Delsarte–Yudin bounds for 63 axes on ℝP² with the inverse-cube repulsion 1/r³

N = 63 undirected axes in ℝ³ act as classical particles. Two at an angle θ have the distance r = sin θ. The energy E sums 1/r³ over all 1953 pairs, and E₀ is its minimum.

Bounds are rounded outwards (lower ones down, upper ones up). Gaps come from the printed bounds, and shares of the gap are rounded so that they add up.

With t = cos²θ, a pair has f(t) = 1/(1 − t)^(3/2). The zonal polynomials of ℝP² are P₁ = (3t − 1)/2, P₂ = (35t² − 30t + 3)/8, P₃ = (231t³ − 315t² + 105t − 5)/16, P₄ = (6435t⁴ − 12012t³ + 6930t² − 1260t + 35)/128, P₅ = (46189t⁵ − 109395t⁴ + 90090t³ − 30030t² + 3465t − 63)/256, P₆ = (676039t⁶ − 1939938t⁵ + 2078505t⁴ − 1021020t³ + 225225t² − 18018t + 231)/1024, … By the addition theorem, each structure factor S_k = 1 + (2/63) Σ_pairs P_k(t) is a sum of squares. For h = Σ c_k P_k,
E = 1984.5 c₀ − 31.5 h(1) + Σ_pairs (f − h) + 31.5 Σ_(k≥1) c_k S_k,
so E₀ ≥ 1984.5 c₀ − 31.5 h(1) if h ≤ f and c₁, c₂, … ≥ 0.

Where should h touch f? The uniform moments are ⟨t^j⟩ = 1/3, 1/5, 1/7, 1/9, 1/11, 1/13, 1/15, 1/17, 1/19, … If S₁ to S_m vanished, a particle's 62 partners would have Σ t^j = 63⟨t^j⟩ − 1 = 20, 58/5, 8, 6, 52/11, 50/13, 16/5, 46/17, 44/19, … up to j = m. Rule m, the Gauss or Radau quadrature for these sums, puts w partners at each root t of a polynomial. As f's derivatives are nonnegative, its Hermite interpolant there is an h ≤ f. Each has c_k ≥ 0, and proves E₀ ≥ 31.5 Σ w f. The last column is the rule's own 1 + Σ w P_(m+1)(t), which no real configuration can make negative. All entries are calculated from the unrounded t and w.
m | polynomial | t (w) | f(t) | lower bound | S_(m+1)
1 | 31t − 10 | 10/31 (62) | 1.794 | 3502 | −23
2 | t(50t − 29) | 0 (27.52), 0.580 (34.48) | 1.000, 3.674 | 4857 | −18
3 | 665t² − 550t + 53 | 0.111 (40.33), 0.716 (21.67) | 1.194, 6.597 | 6019 | −15
4 | t(159t² − 170t + 35) | 0 (17.55), 0.278 (29.56), 0.791 (14.89) | 1.000, 1.631, 10.45 | 6973 | −13
5 | 264t³ − 345t² + 110t − 5 | 0.054 (28.8), 0.418 (22.25), 0.835 (10.95) | 1.087, 2.250, 14.91 | 7708 | −11
6 | t(143t³ − 220t² + 95t − 10) | 0 (12.8), 0.156 (23.4), 0.521 (17.24), 0.862 (8.55) | 1.000, 1.289, 3.017, 19.43 | 8228 | −9.2
7 | 3575t⁴ − 6292t³ + 3410t² − 580t + 15 | 0.031 (22.04), 0.257 (19.12), 0.594 (13.75), 0.877 (7.09) | 1.049, 1.562, 3.866, 23.30 | 8549 | −6.9
8 | t(36465t⁴ − 71500t³ + 46046t² − 10780t + 665) | 0 (9.86), 0.095 (18.69), 0.340 (15.77), 0.641 (11.39), 0.886 (6.29) | 1.000, 1.161, 1.866, 4.640, 25.84 | 8707 | −3.8
9 | 46189t⁵ − 97240t⁴ + 70070t³ − 20020t² + 1925t − 28 | 0.018 (16.62), 0.152 (15.62), 0.388 (13.5), 0.660 (10.24), 0.888 (6.02) | 1.027, 1.280, 2.087, 5.044, 26.74 | 8751.2 | 2.0
At m = 10, the rule has a root outside (0, 1). Rule 9 has S₁₁ = 12, S₁₂ = −6.1, S₁₃ = 0.46, S₁₄ = 0.17, S₁₅ = 0.50.

For an explicit h of degree 5, round the nodes to 0.05, 0.05, 0.4, 0.4, 0.85, 0.85 (doubled where h is tangent). Calculated unrounded and shown to 4 decimals, f's divided differences are
order 0: 1.08, 1.08, 2.1517, 2.1517, 17.2133, 17.2133
order 1: 1.7052, 3.0619, 5.3791, 33.4702, 172.1326
order 2: 3.8763, 6.6206, 62.4246, 308.1386
order 3: 7.8407, 69.7551, 546.031
order 4: 77.393, 595.3449
order 5: 647.44
h = 1.08 + 1.7052(t − 0.05) + 3.8763(t − 0.05)² + 7.8407(t − 0.05)²(t − 0.4) + 77.393(t − 0.05)²(t − 0.4)² + 647.44(t − 0.05)²(t − 0.4)²(t − 0.85)
= 0.8074 + 10.4226t − 126.3837t² + 590.4828t³ − 1055.6269t⁴ + 647.44t⁵
= 4.9258 + 15.7731 P₁ + 18.1451 P₂ + 15.206 P₃ + 9.5037 P₄ + 3.5884 P₅.
Here f − h = (t − 0.05)²(t − 0.4)²(t − 0.85)² f⁽⁶⁾(ξ)/720 ≥ 0, h(1) = 67.142 and E₀ ≥ 7660.

Rule 9 violates S₁₂ ≥ 0. Linear programs go further, with h ≤ f proved in interval arithmetic.
degree | k > 9 held at S_k ≈ 0 | nearest shells t (w) with w ≥ 0.01, uncertified | lower bound | next S_k ≤ −0.002 (k ≤ 28) | seconds
12 | 12 | 0.397 (12.85), 0.662 (10.06), 0.888 (5.99) | 8754.6 | S₁₃ = −6.1 | 0.07
13 | 12, 13 | 0.421 (10.66), 0.667 (9.7), 0.889 (5.95) | 8759.3 | S₁₄ = −5.8 | 0.05
14 | 12, 13, 14 | 0.481 (6.16), 0.674 (8.97), 0.889 (5.9) | 8764.5 | S₁₅ = −5.0 | 0.1
15 | 12, 13, 14, 15 | 0.552 (4.82), 0.685 (7.6), 0.89 (5.85) | 8769.2 | S₁₆ = −3.9 | 0.09
28 | 12, 13, 14, 15, 16, 17, 20, 23, 24, 25, 26 | 0.614 (6.35), 0.707 (4.67), 0.89 (5.79) | 8773.7 | – | 0.1

The best of 1000 numerical descents has, numerically, the point group C2h, 35 kinds of site and the Delaunay coordinations 5 (×7), 6 (×55), 7 (×1), with t from 0 to 0.909. Its verified energy gives 8773.7 ≤ E₀ ≤ 8815.3. Relative to the upper bound, the gap is 60% at degree 1, 45% at 2, 32% at 3, 21% at 4, 13% at 5, 6.7% at 6, 3.0% at 7, 1.2% at 8, 0.73% at 9, 0.69% at 12, 0.64% at 13, 0.58% at 14, 0.52% at 15 and 0.47% at 28.

Of the remaining gap of 41.6, Σ (f − h) supplies 57.4% (all shares are uncertified, and from unrounded values). Here the trial's pairs are assigned to the relaxed optimum's nearest shell in t, for the first 7 of 11:
r | partners, relaxed | partners, trial | share of gap
0.332 | 5.79 | 5.9 | 54.1%
0.541 | 4.67 | 4.83 | 2.6%
0.621 | 6.35 | 6.54 | 0.6%
0.765 | 7.79 | 6.54 | 0.1%
0.827 | 4.61 | 5.02 | under 0.1%
0.855 | 3.13 | 4.38 | under 0.1%
0.919 | 8.23 | 5.78 | under 0.1%
The S_k supply 42.6%, with 16.8% from those that the next table leaves out. Forbidding P_k at degree 28 adds the last column to the relative gap. A 0 means zero within the solvers' tolerance.
k | c_k | relaxed S_k | trial S_k | share of gap | loss
1 | 23.2 | 0 | 0.00021 | 0.4% | 74%
2 | 28.8 | 0 | 0.00086 | 1.9% | 55%
7 | 5.50 | 0 | 0.0074 | 3.1% | 5.1%
8 | 2.31 | 0 | 0.035 | 6.1% | 2.2%
9 | 0.606 | 0 | 0.089 | 4.1% | 0.56%
10 | 0 | 4.6 | 5.2 | 0% | 0
11 | 0 | 4.4 | 2.9 | 0% | 0
12 | 0.184 | 0 | 0.34 | 4.8% | 0.16%
13 | 0.306 | 0 | 0.23 | 5.4% | 0.13%

No slack term can exceed the gap, so a ground state has every r ≥ 0.2 (by interval bounds on the last f − h; the trial's least is 0.301) and S₁ ≤ 41.6/(31.5c₁) ≤ 0.057.